Solvable potentials from below for a Coulomb-plus-linear potential in two dimensions

(a) A particle in two dimensions has H = −∇² + V with V = r − 6/r (ħ²/2m = 1). E₀ < E₁ < … are its levels among radial states. Bound the first levels from below, each by its own solvable potential, and enclose the spacing E₁ − E₀.
(b) As in (a), with V = 4r − 6/r.
(c) As in (a), with V = 9r − 6/r.

Bounds are rounded outwards (lower ones down, upper ones up). Percentages and bounds on E₁ − E₀ come from the rounded numbers as printed.

(a) Here ∇²ψ = ψ″ + ψ′/r, with weight r.

By the min–max principle, V ≥ V₀ + C everywhere puts each level at least C above the matching level of V₀. The best V₀ can differ for each n.

Level n = 0. The Coulomb potential V₀ = −601/(100r) has levels eₙ = −361201/(10000(2n + 1)²). Since
  r(V − V₀ − 1/5) = r² − r/5 + 1/100 = (r − 1/10)² ≥ 0
min–max gives E₀ ≥ −361201/10000 + 1/5 = −359201/10000.

Level n = 1. The Coulomb potential V₀ = −13/(2r) has levels eₙ = −169/(4(2n + 1)²). Since
  r(V − V₀ − 7/5) = r² − 7r/5 + 1/2 = (r − 7/10)² + 1/100 ≥ 0
min–max gives E₁ ≥ −169/36 + 7/5 = −593/180.

Level n = 2. The Coulomb potential V₀ = −8/r has levels eₙ = −64/(2n + 1)². Since
  r(V − V₀ − 14/5) = r² − 14r/5 + 2 = (r − 7/5)² + 1/25 ≥ 0
min–max gives E₂ ≥ −64/25 + 14/5 = 6/25.

Upper bounds. The eigenvalues of H on any two-dimensional subspace, its Ritz values, lie above E₀ and E₁ in turn. Take φ = e^(−9r/4) and the orthogonal χ = (r − 4/9)φ. Matrix elements are taken as (g, Hh) = ∫(g′h′ + Vgh). Averaging over the normalized φ², ⟨rⁿ⁺¹⟩/⟨rⁿ⟩ = 2(n + 2)/9, so ⟨1/r⟩ = 9/2, ⟨r⟩ = 4/9, ⟨r²⟩ = 8/27 and ⟨r³⟩ = 64/243. Then
  (φ, Hφ) = ⟨r + 81/16 − 6/r⟩ = 4/9 + 81/16 − 27 = −3095/144
  (φ, Hχ) = ⟨r² + 665r/144 − 21/2 + 8/(3r)⟩ = 8/27 + 665/324 − 21/2 + 12 = 1247/324
  (χ, Hχ) = ⟨r³ + 601r²/144 − 1199r/81 + 28/3 − 32/(27r)⟩ = 64/243 + 601/486 − 4796/729 + 28/3 − 16/3 = −1573/1458
  ‖χ‖² = ⟨r² − 8r/9 + 16/81⟩ = 8/27 − 32/81 + 16/81 = 8/81
The Ritz values solve (E + 3095/144)(E + 1573/144) = 1555009/10368, so E₀ ≤ −389/24 − √((761/144)² + 1555009/10368) < −29.546 and E₁ ≤ −389/24 + √((761/144)² + 1555009/10368) < −2.870.

So −35.921 ≤ E₀ ≤ −29.546 and −3.295 ≤ E₁ ≤ −2.870, which gives 26.251 ≤ E₁ − E₀ ≤ 33.051. Numerically (not certified) the levels are −35.8336, −2.8958 and 1.1086, so the lower bounds −35.921, −3.295 and 0.240 miss by 0.27%, 1.2% and 2.6% of the first spacing.

(b) Level n = 0. The Coulomb potential V₀ = −121/(20r) has levels eₙ = −14641/(400(2n + 1)²). Since
  r(V − V₀ − 7/8) = 4r² − 7r/8 + 1/20 = 4(r − 7/64)² + 11/5120 ≥ 0
min–max gives E₀ ≥ −14641/400 + 7/8 = −14291/400.

Level n = 1. The Coulomb potential V₀ = −7/r has levels eₙ = −49/(2n + 1)². Since
  r(V − V₀ − 4) = 4r² − 4r + 1 = 4(r − 1/2)² ≥ 0
min–max gives E₁ ≥ −49/9 + 4 = −13/9.

Level n = 2. The Coulomb potential V₀ = −11/r has levels eₙ = −121/(2n + 1)². Since
  r(V − V₀ − 80/9) = 4r² − 80r/9 + 5 = 4(r − 10/9)² + 5/81 ≥ 0
min–max gives E₂ ≥ −121/25 + 80/9 = 911/225.

Upper bounds. Take φ = e^(−5r/2) and the orthogonal χ = (r − 2/5)φ. Averaging over the normalized φ², ⟨rⁿ⁺¹⟩/⟨rⁿ⟩ = (n + 2)/5, so ⟨1/r⟩ = 5, ⟨r⟩ = 2/5, ⟨r²⟩ = 6/25 and ⟨r³⟩ = 24/125. Then
  (φ, Hφ) = ⟨4r + 25/4 − 6/r⟩ = 8/5 + 25/4 − 30 = −443/20
  (φ, Hχ) = ⟨4r² + 93r/20 − 11 + 12/(5r)⟩ = 24/25 + 93/50 − 11 + 12 = 191/50
  (χ, Hχ) = ⟨4r³ + 61r²/20 − 384r/25 + 44/5 − 24/(25r)⟩ = 96/125 + 183/250 − 768/125 + 44/5 − 24/5 = −161/250
  ‖χ‖² = ⟨r² − 4r/5 + 4/25⟩ = 6/25 − 8/25 + 4/25 = 2/25
The Ritz values solve (E + 443/20)(E + 161/20) = 36481/200, so E₀ ≤ −151/10 − √((141/20)² + 36481/200) < −30.33 and E₁ ≤ −151/10 + √((141/20)² + 36481/200) < 0.14.

So −35.73 ≤ E₀ ≤ −30.33 and −1.45 ≤ E₁ ≤ 0.14, which gives 28.88 ≤ E₁ − E₀ ≤ 35.87. Numerically (not certified) the levels are −35.338, 0.006 and 6.732, so the lower bounds −35.73, −1.45 and 4.04 miss by 1.1%, 4.1% and 7.6% of the first spacing.

(c) Level n = 0. The Coulomb potential V₀ = −61/(10r) has levels eₙ = −3721/(100(2n + 1)²). Since
  r(V − V₀ − 15/8) = 9r² − 15r/8 + 1/10 = 9(r − 5/48)² + 3/1280 ≥ 0
min–max gives E₀ ≥ −3721/100 + 15/8 = −7067/200.

Level n = 1. The Coulomb potential V₀ = −9/r has levels eₙ = −81/(2n + 1)². Since
  r(V − V₀ − 72/7) = 9r² − 72r/7 + 3 = 9(r − 4/7)² + 3/49 ≥ 0
min–max gives E₁ ≥ −9 + 72/7 = 9/7.

Level n = 2. The Coulomb potential V₀ = −14/r has levels eₙ = −196/(2n + 1)². Since
  r(V − V₀ − 135/8) = 9r² − 135r/8 + 8 = 9(r − 15/16)² + 23/256 ≥ 0
min–max gives E₂ ≥ −196/25 + 135/8 = 1807/200.

Upper bounds. Take φ = e^(−3r) and the orthogonal χ = (r − 1/3)φ. Averaging over the normalized φ², ⟨rⁿ⁺¹⟩/⟨rⁿ⟩ = (n + 2)/6, so ⟨1/r⟩ = 6, ⟨r⟩ = 1/3, ⟨r²⟩ = 1/6 and ⟨r³⟩ = 1/9. Then
  (φ, Hφ) = ⟨9r + 9 − 6/r⟩ = 3 + 9 − 36 = −24
  (φ, Hχ) = ⟨9r² + 6r − 12 + 2/r⟩ = 3/2 + 2 − 12 + 12 = 7/2
  (χ, Hχ) = ⟨9r³ + 3r² − 17r + 8 − 2/(3r)⟩ = 1 + 1/2 − 17/3 + 8 − 4 = −1/6
  ‖χ‖² = ⟨r² − 2r/3 + 1/9⟩ = 1/6 − 2/9 + 1/9 = 1/18
The Ritz values solve (E + 24)(E + 3) = 441/2, so E₀ ≤ −27/2 − √((21/2)² + 441/2) = −27/2 − 21√3/2 < −31.6 and E₁ ≤ −27/2 + √((21/2)² + 441/2) = 21√3/2 − 27/2 < 4.7.

So −35.4 ≤ E₀ ≤ −31.6 and 1.2 ≤ E₁ ≤ 4.7, which gives 32.8 ≤ E₁ − E₀ ≤ 40.1. Numerically (not certified) the levels are −34.52, 4.20 and 14.14, so the lower bounds −35.4, 1.2 and 9.0 miss by 2.3%, 7.7% and 13% of the first spacing.